Free energy of the three-state Potts antiferromagnet on the ruby lattice with two types of bond

The infinite ruby lattice has sites A to F in each cell (x,y). With a bare letter meaning cell 0, the bonds of type 1 are the translates of A–D(−1,0), A–E(0,−1), B–D, B–F(0,−1), C–E and C–F(−1,0); those of type 2 are the translates of A–B, A–C, B–C, D–E, D–F and E–F. Each site has one of the colours a, b, c, and δᵢⱼ is 1 for equal colours and 0 otherwise. The Boltzmann weight has a factor (1/10)^δᵢⱼ for each bond of type 1 and (2/5)^δᵢⱼ for each bond of type 2. Z sums these weights on a box of N sites with free boundaries. Bound p = lim (ln Z)/N, which is −βf per site.

Bounds are rounded outwards (lower ones down, upper ones up), and the gaps between them come from the printed numbers.

Label sublattices by x − y mod 3, and give the states a, b, c independent probabilities (21/23, 1/23, 1/23) on A₀, B₂ and C₁; (1/23, 1/23, 21/23) on A₁, B₀ and C₂; (1/23, 21/23, 1/23) on A₂, B₁ and C₀; (73/147, 73/147, 1/147) on D₀, E₂ and F₁; (73/147, 1/147, 73/147) on D₁, E₀ and F₂; (1/147, 73/147, 73/147) on D₂, E₁ and F₀. By Gibbs–Bogoliubov, p is at least any state's entropy plus its mean log weight, here 0.5424 + 0.0494 ln(1/10) + 0.1673 ln(2/5), so p ≥ 0.2753.

Order the sites by y, then x, then letter, and write the weight as a product of one factor W per site, which depends on that site and on a few earlier ones, its shield. Summing over the last site turns its W into a number R(shield), and so on backwards, so each site multiplies Z by between min R and max R. Moving a positive factor from some sites in one W to their translates in another leaves p unchanged, and can make R more even. Each site is numbered 0, and its shield 1, 2, … is the first k of its list, but always includes those before the semicolon, with which it interacts.
A: D(−1,0), E(0,−1); F(−1,0), F(0,−1), E(1,−1), F(1,−1), E(2,−1)
B: A, F(0,−1); F(−1,0), E(1,−1), F(1,−1), E(2,−1), E(−1,0)
C: B, A, F(−1,0); E(1,−1), F(1,−1), E(−1,0), E(2,−1)
D: B; C, E(1,−1), F(1,−1), E(2,−1), F(−1,0), F(2,−1)
E: D, C; F(−1,0), F(1,−1), E(1,−1), E(−1,0), E(2,−1)
F: E, D; F(1,−1), E(1,−1), E(2,−1), F(−1,0), F(2,−1)
Shield states are listed up to permuting the colours.

With nothing moved, only the sites that interact with site 0 matter.
A: W = (1/10)^(δ₀₁ + δ₀₂), so R(aa) = 1/100 + 2 = 201/100, R(ab) = 2×1/10 + 1 = 6/5.
B: W = (1/10)^δ₀₂ · (2/5)^δ₀₁, so R(aa) = 1/25 + 2 = 51/25, R(ab) = 2/5 + 1/10 + 1 = 3/2.
C: W = (1/10)^δ₀₃ · (2/5)^(δ₀₁ + δ₀₂), so R(aaa) = 2/125 + 2 = 252/125, R(aab) = 4/25 + 1/10 + 1 = 63/50, R(aba) = R(abb) = 1/25 + 2/5 + 1 = 36/25, R(abc) = 2×2/5 + 1/10 = 9/10.
D: W = (1/10)^δ₀₁, and R = 1/10 + 2 = 21/10 always.
E: W = (1/10)^δ₀₂ · (2/5)^δ₀₁, so R(aa) = 1/25 + 2 = 51/25, R(ab) = 2/5 + 1/10 + 1 = 3/2.
F: W = (2/5)^(δ₀₁ + δ₀₂), so R(aa) = 4/25 + 2 = 54/25, R(ab) = 2×2/5 + 1 = 9/5.
Hence 6/5 × 3/2 × 9/10 × 21/10 × 3/2 × 9/5 ≤ e^(6p) ≤ 201/100 × 51/25 × 252/125 × 21/10 × 51/25 × 54/25, and 0.369 ≤ p ≤ 0.723.

At k = 1, move factors from 1,2 of C to 0,1 of B and 1,2 of F to 0,1 of E.
A: W = (1/10)^(δ₀₁ + δ₀₂), so R(aa) = 1/100 + 2 = 201/100, R(ab) = 2×1/10 + 1 = 6/5.
B: W = (1/10)^δ₀₂ · (2/5)^δ₀₁ · (3/2)^δ₀₁, so R(aa) = 3/50 + 2 = 103/50, R(ab) = 3/5 + 1/10 + 1 = 17/10.
C: W = (1/10)^δ₀₃ · (2/5)^(δ₀₁ + δ₀₂) · (2/3)^δ₁₂, so R(aaa) = 4/375 + 2×2/3 = 168/125, R(aab) = 8/75 + 1/15 + 2/3 = 21/25, R(aba) = R(abb) = 1/25 + 2/5 + 1 = 36/25, R(abc) = 2×2/5 + 1/10 = 9/10.
D: W = (1/10)^δ₀₁, and R = 1/10 + 2 = 21/10 always.
E: W = (1/10)^δ₀₂ · (2/5)^δ₀₁ · (5/4)^δ₀₁, so R(aa) = 1/20 + 2 = 41/20, R(ab) = 1/2 + 1/10 + 1 = 8/5.
F: W = (2/5)^(δ₀₁ + δ₀₂) · (4/5)^δ₁₂, so R(aa) = 16/125 + 2×4/5 = 216/125, R(ab) = 2×2/5 + 1 = 9/5.
Hence 6/5 × 17/10 × 21/25 × 21/10 × 8/5 × 216/125 ≤ e^(6p) ≤ 201/100 × 103/50 × 36/25 × 21/10 × 41/20 × 9/5, and 0.382 ≤ p ≤ 0.639.

At k = 3, move factors from 1,2 of A to 0,3 of D; 1,2 of C to 0,1 of B; 1,3 of C to 0,3 of B; 1,2 of D to 1,0 of C; 1,2 of E to 0,2 of D and 1,2 of F to 0,1 of E.
A: W = (1/10)^(δ₀₁ + δ₀₂) · (3/5)^δ₁₂, so R(aaa) = R(aab) = 3/500 + 2×3/5 = 603/500, R(aba) = R(abb) = R(abc) = 2×1/10 + 1 = 6/5.
B: W = (1/10)^δ₀₂ · (2/5)^δ₀₁ · (3/2)^δ₀₁ · (27/26)^δ₀₃, so R(aaa) = 0.062 + 2 = 2.062, R(aab) = 0.060 + 1.038 + 1 = 2.098, R(aba) = 0.623 + 0.100 + 1 = 1.723, R(abb) = 0.600 + 0.104 + 1 = 1.704, R(abc) = 0.600 + 0.100 + 1.038 = 1.738.
C: W = (1/10)^δ₀₃ · (2/5)^(δ₀₁ + δ₀₂) · (2/3)^δ₁₂ · (26/27)^δ₁₃ · (8/9)^δ₀₁, so R(aaa) = 0.009 + 2×0.642 = 1.293, R(aab) = 0.094815 + 0.066667 + 0.666667 ≈ 0.8281, R(aba) = 0.034 + 0.385 + 0.963 = 1.382, R(abb) = 0.356 + 0.040 + 1 = 1.396, R(abc) = 0.3556 + 0.4000 + 0.1000 = 0.8556.
D: W = (1/10)^δ₀₁ · (5/3)^δ₀₃ · (9/8)^δ₁₂ · (4/3)^δ₀₂, so R(aaa) = R(aba) = 1/4 + 2×9/8 = 5/2, R(aab) = 3/20 + 15/8 + 9/8 = 63/20, R(abb) = 1/10 + 20/9 + 1 = 299/90, R(abc) = 1/10 + 4/3 + 5/3 = 31/10.
E: W = (1/10)^δ₀₂ · (2/5)^δ₀₁ · (3/4)^δ₁₂ · (6/5)^δ₀₁, so R(aaa) = R(aab) = 9/250 + 2×3/4 = 192/125, R(aba) = R(abb) = R(abc) = 12/25 + 1/10 + 1 = 79/50.
F: W = (2/5)^(δ₀₁ + δ₀₂) · (5/6)^δ₁₂, and R = 2/15 + 2×5/6 = 9/5 always.
Hence, rounding outwards, 6/5 × 1.703 × 0.8281 × 5/2 × 192/125 × 9/5 ≤ e^(6p) ≤ 603/500 × 2.099 × 1.396 × 299/90 × 79/50 × 9/5, and 0.409 ≤ p ≤ 0.585.

Next, arbitrary moved factors are optimized for each side separately, the lower one by a local search. The upper bound is then the Markov entropy decomposition, which replaces the entropy per site by that of a site given its shield. Gaps are relative to Δ = p − 0.0257, the gain over uniformly random states, which is 0.492 at the midpoint of the best bounds.
k | shield states | p ≥ | p ≤ | gap/Δ | time
1 | 14 | 0.395 | 0.639 | 50% | 0.08 s
2 | 15 | 0.410 | 0.617 | 42% | 0.07 s
3 | 30 | 0.449 | 0.561 | 23% | 0.08 s
4 | 84 | 0.503 | 0.529 | 5.3% | 0.1 s
5 | 246 | 0.5129 | 0.5223 | 1.9% | 0.2 s
6 | 732 | 0.5158 | 0.5203 | 0.91% | 0.5 s
7 | 2,190 | 0.5169 | 0.5190 | 0.43% | 4 s

The Bethe approximation, 0.5188, is not excluded by the bounds. At k = 5, the upper bound is 0.723 with nothing moved, no better with one-site factors, 0.5420 with pairs, 0.5252 with triples and 0.5223 with four-site factors, as with all factors.

The local distribution that attains the k = 7 upper bound has, uncertified, ⟨δᵢⱼ⟩ = 0.043 on type 1 and ⟨δᵢⱼ⟩ = 0.180 on type 2, against 0.049 and 0.167 in the product state. With the weight (2/5)^(δᵢⱼ) changed to w^(δᵢⱼ), w = 4/11 gives p ≤ 0.5023 and w = 11/25 gives p ≤ 0.5367. As p is convex in ln w, with slope ⟨δᵢⱼ⟩ on type 2, chords to p ≥ 0.5169 prove 0.153 ≤ ⟨δᵢⱼ⟩ ≤ 0.208, averaged over bonds of type 2.